Orientation of IBS in 50 kV/cm and 1.5 GW/cm²

Treat IBS as a rigid linear rotor with B = 1.406 GHz. A static field of 50 kV/cm acts on its dipole of 2.12 D, and a nonresonant laser of 1.5 GW/cm², polarized along that field, acts on its polarizability anisotropy of 8 Å³ (B3LYP/def2-TZVPPD). The coupling is 0.5034 GHz per D·kV/cm and 0.3163 GHz per Å³·GW/cm². In units of B, rounded, with constants dropped and nuclear spin ignored,

H = J² − 38 cos θ − 2.7 cos²θ,

where θ is the angle between axis and field. The angular momentum J has projection M = 0 on the field. Bound the lowest energy E in this sector, and its ⟨cos θ⟩. All claims are about this model, not about experiment.

Bounds, including derived ones and the tabulated min U and max U, are rounded outwards (lower ones down, upper ones up). Slacks come from the printed numbers.

Put c = cos θ and write the state's θ dependence as f(c). Then H takes f to −(1 − c²)f″ + 2cf′ + (−38c − 2.7c²)f. Dropping the derivatives gives E ≥ −40.70, from c = 1. The field-free state f = 1 has ⟨c⟩ = 0 and ⟨c²⟩ = 1/3, so E ≤ −0.90.

For f = exp(∫W dc) the local energy is

U = −38c − 2.7c² + 2cW − (1 − c²)(W′ + W²),

and Barta's inequalities put E between its least and greatest values on [−1, 1]. The least is concave in W, so finding a good polynomial W is a convex problem.

W = 4.4 gives U = −19.36 − 29.2c + 16.66c², with minimum −32.155 at c = 0.88.

W = 5.3016 − 0.936c gives U ≈ −27.17096 − 17.4722c + 21.72287c² − 9.9246c³ + 0.8761c⁴, with minima −31.9687 at c = 0.79 and −31.9688 at c = 1.

W = 5.66914 − 1.7023c + 0.407c² gives U ≈ −30.436848 − 8.174566c + 16.819743c² − 16.287482c³ + 7.346856c⁴ − 1.385672c⁵ + 0.165649c⁶, with minima −31.95376 at c = 0.66 and −31.95376 at c = 0.94.

In the table, Ritz's upper bound uses a polynomial f of one degree more than W. Degree 25 gives E ≤ −31.95217652, which is 31.1 below the field-free state's energy. Slack is the distance from min U up to that bound, relative to 31.1. The moments are those of the dual optimum, an uncertified distribution on the lowest points of U.

degree of W | min U | slack | max U | Ritz | ⟨c⟩ | ⟨c²⟩ | time
0 | −32.16 | 0.67% | 27 | −22.2 | 0.892 | 0.796 | 40 ms
1 | −31.969 | 0.054% | 23 | −28.9 | 0.891 | 0.805 | 50 ms
2 | −31.9538 | 0.0052% | 20 | −31.19 | 0.891 | 0.805 | 80 ms
3 | −31.95242 | 0.00078% | 18 | −31.81 | 0.891 | 0.805 | 100 ms
5 | −31.9521844 | 2.5×10⁻⁵% | 13 | −31.9507 | 0.891 | 0.805 | 200 ms

The state of degree 25 has ⟨c⟩ = 0.891 and ⟨c²⟩ = 0.805. Altogether −31.9521844 ≤ E ≤ −31.95217652, or about −44.92 GHz for IBS. Barta's lower bound is closer than Ritz's upper one in every row. The constant W = 38/2 would make U flat, and the bound exact, if the cos²θ coupling were W² ≈ 361 in place of 2.7.

E is concave in the coupling x = 38 of cos θ, with slope −⟨cos θ⟩. Lower bounds on either side (each from its own W), with the Ritz bound at x (rounded up), therefore enclose the slope. W of degree 0 gives E ≥ −23.31 at x = 28 and E ≥ −41.13 at 48, so (−23.31 + 31.95)/10 ≤ ⟨cos θ⟩ ≤ (−31.95 + 41.13)/10, or 0.864 ≤ ⟨cos θ⟩ ≤ 0.918. W of degree 1 gives E ≥ −29.302 at x = 35 and E ≥ −34.648 at 41, so (−29.302 + 31.952)/3 ≤ ⟨cos θ⟩ ≤ (−31.952 + 34.648)/3, or 0.883 ≤ ⟨cos θ⟩ ≤ 0.899. W of degree 5 gives E ≥ −31.863077 at x = 37.9 and E ≥ −32.041306 at 38.1, so (−31.863077 + 31.952176)/0.1 ≤ ⟨cos θ⟩ ≤ (−31.952176 + 32.041306)/0.1, or 0.89099 ≤ ⟨cos θ⟩ ≤ 0.89130. The mean dipole of IBS along the field is between 1.88889 and 1.88956 D.

Gaps and ratios use the printed bounds unless stated. Intermediate decimals and uncertified values are each rounded from full precision. The final lower bound is the table's at degree 5.